Confining the equilibrium size of ¹Σg⁺ in two electrons on charges 1/3, 1, 1 and 1/3 (line)

Two electrons move in the continuum around fixed point charges: X(1), X(2), X(3) and X(4) lie on a line in that order, with spacing R. In atomic units Ĥ = h₁ + h₂ + 1/r₁₂ + C/R, with h = −∇²/2 − (1/3)/r_X(1) − 1/r_X(2) − 1/r_X(3) − (1/3)/r_X(4). Here C/R is the centres' exact repulsion, so C is 2·(1/3)/1 + 1/1 + 2·(1/3)/2 + (1/9)/3 ≈ 2.037. The point group is D∞h, of whose rotations about the z axis only multiples of 45° are used to sort the states. E(R) is the lowest level in ¹Σg⁺ (totally symmetric). Where is its minimum, with the shape held fixed?

Bounds are rounded outwards (lower ones down, upper ones up), C is rounded down in the bound for small R, and each chord's constant term comes from its rounded slope. Gaps and percentages come from the printed numbers, and the gaps are rounded up.

At each size, h is replaced by certified lower bounds on its levels, and 1/r₁₂ by the smaller (Q r₁₂ Q)⁻¹ on a set Q of orbital pairs. That is Bazley's lower bound on E, and it also gives a ρ below the next level. A normalized ψ of K correlated Gaussians gives the upper bound λ, with residual r = (Ĥ − λ)ψ. For a shift c that makes Ĥ + c positive, (Ĥ − E)(Ĥ − ρ)/(Ĥ + c) ≥ 0. This weighted form of Temple's inequality puts E within the gap μ(ρ + c)/(ρ − λ) of λ, for a certified μ ≥ ⟨r|(Ĥ + c)⁻¹|r⟩, rounded up far enough to cover the rounding of λ. An uncertified scan with a small basis locates the well and guides the choice of sizes. At R = 1.68, where ρ = −0.538 and c = 3.488:

K | λ | weighted gap
8 | −1.1009 | 0.00893·2.95/0.5629 ≤ 0.0468
16 | −1.10459 | 0.00187·2.95/0.56659 ≤ 0.00974
32 | −1.10525 | 0.000259·2.95/0.56725 ≤ 0.00135
64 | −1.105337 | 2.56×10⁻⁵·2.95/0.567337 ≤ 0.000134
128 | −1.1053460 | 2.20×10⁻⁶·2.95/0.5673460 ≤ 0.0000115
256 | −1.10534678 | 2.18×10⁻⁷·2.95/0.56734678 ≤ 0.00000114

The well's lowest upper bound is U = −1.10534678, at R = 1.68. Other sizes, each with its own c, can do with fewer Gaussians where they lie well above that:

R | Bazley | ρ | K | λ | weighted gap | best lower bound L | seconds
0.6 | −0.3559 | 0.717 | 8 | −0.3155 | 0.00813·5.522/1.0325 ≤ 0.0435 | −0.3559 | 5.9
1.15 | −1.0667 | −0.300 | 16 | −1.03473 | 0.00156·3.629/0.73473 ≤ 0.00771 | −1.04244 | 5.8
1.5 | −1.1249 | −0.482 | 64 | −1.099973 | 2.60×10⁻⁵·3.06/0.617973 ≤ 0.000129 | −1.100102 | 11
1.625 | −1.1276 | −0.523 | 128 | −1.10484662 | 1.95×10⁻⁶·2.924/0.58184662 ≤ 0.00000980 | −1.10485642 | 22
1.666 | −1.1275 | −0.535 | 256 | −1.10529879 | 2.02×10⁻⁷·2.943/0.57029879 ≤ 0.00000105 | −1.10529984 | 74
1.678 | −1.1273 | −0.538 | 256 | −1.10534304 | 2.26×10⁻⁷·2.949/0.56734304 ≤ 0.00000118 | −1.10534422 | 67
1.68 | −1.1274 | −0.538 | 256 | −1.10534678 | 2.18×10⁻⁷·2.95/0.56734678 ≤ 0.00000114 | −1.10534792 | 76
1.694 | −1.1271 | −0.542 | 256 | −1.10534459 | 2.31×10⁻⁷·2.956/0.56334459 ≤ 0.00000122 | −1.10534581 | 87
1.703 | −1.1269 | −0.539 | 256 | −1.10531773 | 2.47×10⁻⁷·2.965/0.56631773 ≤ 0.00000130 | −1.10531903 | 67
1.735 | −1.1263 | −0.546 | 128 | −1.1050696 | 2.13×10⁻⁶·2.98/0.5590696 ≤ 0.0000114 | −1.1050810 | 22
1.83 | −1.1235 | −0.565 | 64 | −1.103118 | 2.60×10⁻⁵·2.782/0.538118 ≤ 0.000135 | −1.103253 | 9.3
2.12 | −1.1070 | −0.606 | 32 | −1.08997 | 0.000258·2.634/0.48397 ≤ 0.00141 | −1.09138 | 6.8
3 | −1.0478 | −0.674 | 32 | −1.03867 | 0.000221·2.467/0.36467 ≤ 0.00150 | −1.04017 | 6.0
5 | −0.9984 | −0.726 | 8 | −0.9951 | 0.00276·2.467/0.2691 ≤ 0.0254 | −0.9984 | 5.2
9 | −0.9969 | −0.697 | 8 | −0.99566 | 0.000680·2.657/0.29866 ≤ 0.00605 | −0.9969 | 5.8
16 | −0.9980 | −0.657 | 8 | −0.99742 | 0.000655·2.796/0.34042 ≤ 0.00538 | −0.9980 | 5.2
28 | −1.0000 | −0.642 | 8 | −0.99841 | 0.000654·2.866/0.35641 ≤ 0.00526 | −1.0000 | 12
50 | −0.9995 | −0.891 | 8 | −0.99899 | 0.000654·2.649/0.10799 ≤ 0.01605 | −0.9995 | 14

Scaling lengths by R turns R²Ĥ into a kinetic energy plus R times a fixed potential, so R²E is concave and lies above its chords. Between sizes a and b, R²(E − U) is therefore at least its own chord less |U|(R − a)(b − R). Give each size with L > U the reach w = R√((L − U)/|U|), rounded down. By Cauchy–Schwarz, E stays above U between two sizes whose reaches add up to more than the step between them:

R | L − U | w | w + next w, against the step
0.6 | 0.74944678 | 0.494 | 0.768 > 0.55
1.15 | 0.06290678 | 0.274 | 0.377 > 0.35
1.5 | 0.00524478 | 0.103 | 0.1372 > 0.125
1.625 | 0.00049036 | 0.0342 | 0.045 > 0.041
1.666 | 0.00004694 | 0.0108 | 0.01335 > 0.012
1.678 | 0.00000256 | 0.00255 | —
1.68 | −0.00000114 | no reach | —
1.694 | 0.00000097 | 0.00158 | 0.01011 > 0.009
1.703 | 0.00002775 | 0.00853 | 0.03543 > 0.032
1.735 | 0.00026578 | 0.0269 | 0.1065 > 0.095
1.83 | 0.00209378 | 0.0796 | 0.3176 > 0.29
2.12 | 0.01396678 | 0.238 | 0.966 > 0.88
3 | 0.06517678 | 0.728 | 2.278 > 2
5 | 0.10694678 | 1.55 | 4.36 > 4
9 | 0.10844678 | 2.81 | 7.79 > 7
16 | 0.10734678 | 4.98 | 13.62 > 12
28 | 0.10534678 | 8.64 | 24.04 > 22
50 | 0.10584678 | 15.4 | —

For small R, uniting the centres and dropping the electrons' repulsion (1s², charge 8/3) gives E ≥ −64/9 + 2.037/R, which is at least −0.33 up to R = 0.3. Its reach there is 0.251, and 0.745 > 0.3 joins it to R = 0.6. For large R, the lowest level of h is above −0.5301 at R = 50 and never falls on stretching (Lieb and Simon), so from there on E ≥ −1.0602 > U. Over all R, then, E is lowest between R = 1.678 and 1.694 (±0.47%). The chords there, rounded down to R²E ≥ 3.12477116 − 3.71696734R and 3.14500516 − 3.72901139R, keep E above −1.1053480 and −1.1053660, so that minimum is in [−1.1053660, −1.10534678]. E is at least −0.9969 at R = 9 and down to −0.99899 or less at 50, so a barrier separates the well from the latter size. Scaling a trial function of kinetic energy T from its own size a gives E(R) ≤ T(a/R)² + (λ − T)(a/R). That is weakest between R = 5 and 9, where T = 0.9780 and 0.9996, and keeps E below −0.910 all the way. So the barrier is between 0.10844678 and 0.1953660 high. The minimum is between 0.10534678 and 0.1053660 below separated centres with one 1s electron on a charge 1 and one 1s electron on another charge 1 (−1/2 − 1/2 = −1), a depth known to ±0.0091%. Other ways of breaking up, or of changing shape, may lie lower. Bazley's bounds alone first exceed U at R = 1.15 and 3, going outwards.